A separable force with a repulsive part

An s wave u(r), with u(0) = 0, has the energy ∫u′² − g(∫Au)² + h(∫Bu)², where A = e^(−r/2) − e^(−r), B = e^(−2r), g = 20 and h = 48. Enclose its lowest energy E₀.

Bounds are rounded outwards (lower ones down, upper ones up), and the test's values are rounded towards 1. Gaps and percentages come from the rounded numbers as printed.

Dropping both positive terms, E₀ ≥ −g∫A² = −20(1 − 2/3 − 2/3 + 1/2) = −10/3. To keep the kinetic energy, let [·, ·] be the form of the inverse of κ² − d²/dr², so that [e^(−ar), e^(−br)] = 1/((a + b)(a + κ)(b + κ)). By Cauchy–Schwarz, E₀ ≥ −κ² exactly when g([A, A] − [A, B]²/(1/h + [B, B])) ≤ 1.

Without the repulsion, κ = 7/4 passes, as g[A, A] = 20(16/81 − 32/297 − 32/297 + 8/121) = 9440/9801 ≤ 1. So E₀ ≥ −49/16.

At κ = 5/3, [A, A] = 36/169 − 3/26 − 3/26 + 9/128 = 1137/21632, [A, B] = 36/715 − 3/88 = 93/5720 and [B, B] = 9/484. The test gives 20(1137/21632 − (93/5720)²/(229/5808)) ≤ 0.918, so E₀ ≥ −25/9.

At κ = 3/2, [A, A] = 1/4 − 2/15 − 2/15 + 2/25 = 19/300, [A, B] = 2/35 − 4/105 = 2/105 and [B, B] = 1/49. The test gives 20(19/300 − (2/105)²/(97/2352)) ≥ 1.09, so E₀ < −9/4.

So −2.78 ≤ E₀ ≤ −2.25, a gap of 21% of the binding energy. Numerically (uncertified) E₀ ≈ −2.502. On the same scale the lower bounds −3.34, −3.07 and −2.78 miss it by 33%, 23% and 11%, and the upper by 10%.